Two-photon Rabi model with a Kerr term: third level of a sector

A doublet (σz = ±1, σ₊ = σ₋† = |↑⟩⟨↓|) couples to an untruncated oscillator a. In units of a's quantum,
H = a†a + 1.5σz + 0.25a†²a² + 0.2(a² + a†²)(σ₊ + σ₋).
Enclose the third-lowest eigenvalue E among the states that H connects to |0,↓⟩ (no quanta).

Bounds are rounded outwards (lower ones down, upper ones up). Gaps and percentage errors come from the printed numbers.

a²σ₊ annihilates |0,↓⟩, and a†²σ₊ and a†²σ₋ alternately generate |0,↓⟩, |2,↑⟩, |4,↓⟩, |6,↑⟩, |8,↓⟩, …. In this chain d(n) = ⟨n|H|n⟩ and β(n) = ⟨n−1|H|n⟩², counting sites from 0.
|4j,↓⟩: d(2j) = 4j − 1.5 + 0.25(4j)(4j−1) = 4j² + 3j − 1.5, β(2j) = 0.04(4j)(4j−1).
|4j+2,↑⟩: d(2j+1) = (4j+2) + 1.5 + 0.25(4j+2)(4j+1) = 4j² + 7j + 4, β(2j+1) = 0.04(4j+2)(4j+1).
Thus d = −1.5, 4, 5.5, 15, 20.5, 34, 43.5, 61, … and β = 0, 0.08, 0.48, 1.2, 2.24, 3.6, 5.28, 7.28, ….

For any weight q > 0, a link can lower the energy by at most qψ(n)² + (β/q)ψ(n−1)², by a completed square. So H ≥ diag R, with R(n) = d(n) − q(n) − β(n+1)/q(n+1) and q(0) = 0. For the tail, q(2j) = 1.25(4j) and q(2j+1) = 1.25(4j+2) give
R(2j) = 4j² + 3j − 1.5 − 1.25(4j) − 0.032(4j+1) = 4j² − 2.128j − 1.532,
R(2j+1) = 4j² + 7j + 4 − 1.25(4j+2) − 0.032(4j+3) = 4j² + 1.872j + 1.404.
Beyond site 5, R(n) ≥ R(6) = 28.084 ≥ x = 5.66, so there the pivots of H − x, eliminated inwards by p(n) = d(n) − x − β(n+1)/p(n+1), are at least q(n). From q(6) = 15, rounding down:
p(5): 28.34 − 5.28/15 → 27.988
p(4): 14.84 − 3.6/27.988 → 14.711
p(3): 9.34 − 2.24/14.711 → 9.187
p(2): −0.16 − 1.2/9.187 → −0.291
p(1): −1.66 + 0.48/0.291 → −0.011
p(0): −7.16 + 0.08/0.011 → 0.112
With two negative pivots, Sylvester's law of inertia allows at most two levels below x, so E ≥ 5.66.

Cutting the chain after site 5 can only raise each level (Ritz). At x = 5.662, rounding up:
p(5): 28.338 → 28.338
p(4): 14.838 − 3.6/28.338 → 14.711
p(3): 9.338 − 2.24/14.711 → 9.186
p(2): −0.162 − 1.2/9.186 → −0.292
p(1): −1.662 + 0.48/0.292 → −0.018
p(0): −7.162 + 0.08/0.018 → −2.717
Three are negative, so E < 5.662.

Likewise, with more digits and enough sites to converge, for levels 1 to 4:
level | uncoupled | lower | upper
1 | −1.5 | −1.5147 | −1.5146
2 | 4 | 3.7270 | 3.7271
3 | 5.5 | 5.6604 | 5.6605
4 | 15 | 14.7293 | 14.7294
Levels 2 and 3 stay at least 1.93 apart.

Levels 2 to 4 have the mean spacing D ≈ 5.50. Each row is a separate certificate, whose pivots keep more digits than the worked ones.
last site kept | lower (pivots) | upper (chain cut there) | gap/D | time
2 | 5.63 | 5.78 | 0.027 | 4 ms
3 | 5.6595 | 5.6623 | 5.1e-4 | 3 ms
4 | 5.660405 | 5.660442 | 6.7e-6 | 4 ms
5 | 5.66042580 | 5.66042601 | 3.8e-8 | 4 ms
6 | 5.6604259269 | 5.6604259278 | 1.6e-10 | 4 ms

The uncertified eigenvector's largest weights are 84% on |4,↓⟩ and 15% on |2,↑⟩, with ⟨a†a⟩ ≈ 3.73 and ⟨σz⟩ ≈ −0.680. Second-order perturbation theory about site 2 gives 5.5 + 0.48/1.5 − 1.2/9.5 ≈ 5.6937, which is too high by 0.60% of D.